Weighted clusters for the transverse-field Ising ferromagnet on a bond-depleted square lattice, J = (−0.5, −0.2, −0.6, −1), h = 2

Spins 1/2 with Pauli matrices X, Y, Z sit on an infinite square lattice with 1/8 of its bonds removed. Its 2D cell has four sites (A1, A2, B1, B2), and A2(−1,0) is A2 shifted by (−1,0) cells. Each cell's seven bonds form four symmetry classes:
class 1, J₁ = −0.5: B1–B2 (making dimers)
class 2, J₂ = −0.2: A1–A2 (making dimers)
class 3, J₃ = −0.6: A1–A2(−1,0) (making dimers)
class 4, J₄ = −1: A1–B1, A1–B1(0,1), A2–B2, A2–B2(0,1) (making chains)
H = Σ J ZᵢZⱼ − h Σ Xᵢ counts each bond once, with h = 2. Bound the ground-state energy per site, e.

Bounds are rounded outwards (lower ones down, upper ones up). Gaps and percentages come from the printed numbers.

Let z₁, z₂, z₃, z₄ be the means of ⟨ZZ⟩ over each class and x(A), x(B) those of ⟨X⟩ over each letter's sites. Then e = −0.125 z₁ − 0.05 z₂ − 0.15 z₃ − z₄ − x(A) − x(B). A site's X term anticommutes with its half of its bonds, of norm 1.4 at an A site and 1.25 at a B site. Their squares add, so e ≥ −(1/2)√(2² + 1.4²) − (1/2)√(2² + 1.25²) ≥ −2.4000.

Any state bounds e from above. These repeat a unit along the given cell vectors, perhaps with commuting or disjoint gates on top, so that interval arithmetic can evaluate them on the infinite lattice.
optimized unit | repeated by | e ≤
four unentangled spins | (1,0) (0,1) | −2.0805
four spins with 7 commuting gates exp(−iθSᶻSᶻ), one a bond, in local axes | (1,0) (0,1) | −2.1381
one 16-site cluster | (1,0) (0,4) | −2.1306
one 16-site cluster joined by four 4-site gates | (1,0) (0,4) | −2.1457

For Anderson's cluster bound, spread one cell's total couplings, −0.5 for z₁, −0.2 for z₂, −0.6 for z₃, −4 for z₄, −4 for x(A) and −4 for x(B), over the matching terms in a cluster, to make an operator W. Averaged over its symmetry copies, ⟨W⟩ = 4e in the ground state, so e ≥ λ/4 for its lowest eigenvalue λ. The weights can be tuned, and other terms added with weights that cancel over equivalent places, since neither changes that average. These are five of 38 clusters tried with tuned weights, each the best trade-off of bound and simplicity in its size range, except III, picked as a weaker contrast:
I, a class-4 bond with its five neighbours: A1, B1, A2, B2, A2(−1,0), A1(0,−1), B1(0,1)
II, A1 with its four neighbours and four further sites: A1, A2(−1,0), A2, B1, B1(0,1), B2, B2(0,1), A1(0,1), A1(0,−1)
III, a class-2 bond with its six neighbours and two further sites: A1, A2, A1(1,0), A2(−1,0), A1(−1,0), A2(1,0), B1, B2, B1(0,1), B2(0,1)
IV, A1 with its four neighbours and six further sites: A1, A2(−1,0), A2, B1, B1(0,1), B2, B2(0,1), B2(−1,0), B2(−1,1), A1(0,1), A1(0,−1)
V, a class-2 bond with its six neighbours and four further sites: A1, A2, A1(1,0), A2(−1,0), B1, B2, B1(0,1), B2(0,1), A1(0,1), A1(0,−1), A2(0,1), A2(0,−1)

The table has certified lower bounds on e, with the number of free weights in brackets. The gap is from a row's best bound to the best trial state's energy, relative to that energy's magnitude, 2.1457.
cluster | sites | bonds by class | equal weights | tuned weights | added pair terms | added three-site terms | gap | seconds
I | 7 | 1+1+1+4 | −2.2653 | −2.1924 (8) | −2.1866 (26) | −2.1865 (92) | 1.9% | 1
II | 9 | 2+1+1+6 | −2.2410 | −2.1822 (6) | −2.1779 (19) | −2.1779 (75) | 1.5% | 3
III | 10 | 2+3+2+4 | −2.3339 | −2.2075 (3) | −2.2046 (8) | −2.2046 (22) | 2.7% | 0.9
IV | 11 | 2+1+1+8 | −2.2347 | −2.1770 (8) | −2.1712 (32) | not run | 1.2% | 2
V | 12 | 2+3+2+8 | −2.2173 | −2.1729 (4) | −2.1723 (11) | not run | 1.2% | 2
On IV, tuned weights close 65% of the gap from −2.2347 and added pair terms 6.5%. The 9 sites of II beat the 10 of III by 0.0267.

Number the sites of V from 1 to 12. Each row's terms share its weight evenly.
for | terms | equal weight | mean in a ground state of that W | tuned weight
z₁ | 5–6, 7–8 | −0.5 | 0.241 | −0.5
z₂ | 1–2 | −1/15 | 0.291 | −0.25
z₂ | 9–11, 10–12 | −2/15 | 0.174 | 0.05
z₃ | 1–4, 2–3 | −0.6 | 0.335 | −0.6
z₄ | 1–5, 1–7, 2–6, 2–8 | −2 | 0.411 | −2.94
z₄ | 5–10, 6–12, 7–9, 8–11 | −2 | 0.381 | −1.06
x(A) | 1, 2 | −1 | 0.776 | −3.51
x(A) | 3, 4 | −1 | 0.939 | −0.23
x(A) | 9, 10, 11, 12 | −2 | 0.906 | −0.26
x(B) | 5, 6, 7, 8 | −4 | 0.849 | −4
Equal weights let x(A) be 0.776 on site 1 but 0.939 on the equivalent site 3. Tuning gives these two terms the weights −1.8 and −0.12, and both means become 0.870 in a mixture of the tuned W's lowest states. With these rounded weights, interval Cholesky factorization proves W ≥ −8.6916, so e ≥ −2.1729.

The best lower bound is the table's entry for IV with added pair terms, whose certificate isn't printed. So −2.1712 ≤ e ≤ −2.1457, which is 0.0652 to 0.0907 below the unentangled state's −2.0805. Quantum Monte Carlo on 1024 sites at temperature 1/10 gives an uncertified −2.1553 ± 0.0004, 62% of the way from the lower bound to the upper.
uncertified mean | optimum of cluster IV | best trial state | difference × coefficient in e
z₁ | 0.2489 | 0.1186 | 0.0163
z₂ | 0.2312 | 0.0956 | 0.0068
z₃ | 0.2795 | 0.2177 | 0.0093
z₄ | 0.3432 | 0.2961 | 0.0471
x(A) | 0.8648 | 0.8928 | −0.0280
x(B) | 0.8786 | 0.9046 | −0.0260
The last column adds up to 0.0255, which is cluster IV's gap.

Retuning cluster IV, without added terms, at other values of h gives these bounds, beside some of its uncertified means:
h | e ≥ | x(A) | x(B)
0.5 | −1.3726 | 0.18 | 0.20
1 | −1.5191 | 0.38 | 0.42
1.5 | −1.7832 | 0.66 | 0.69
2.5 | −2.6313 | 0.93 | 0.94
3 | −3.1056 | 0.96 | 0.96
4 | −4.0766 | 0.98 | 0.98
Used as a trial state at another h, the original ground state has energy e + (−0.5 x(A) − 0.5 x(B))(h − 2), which can't be below that row's bound. Since e ≤ −2.1457, h = 3 gives 0.5 x(A) + 0.5 x(B) ≤ (−3.1056 + 2.1457)/(−1) ≤ 0.960 and h = 1.5 gives 0.5 x(A) + 0.5 x(B) ≥ (−1.7832 + 2.1457)/0.5 ≥ 0.725.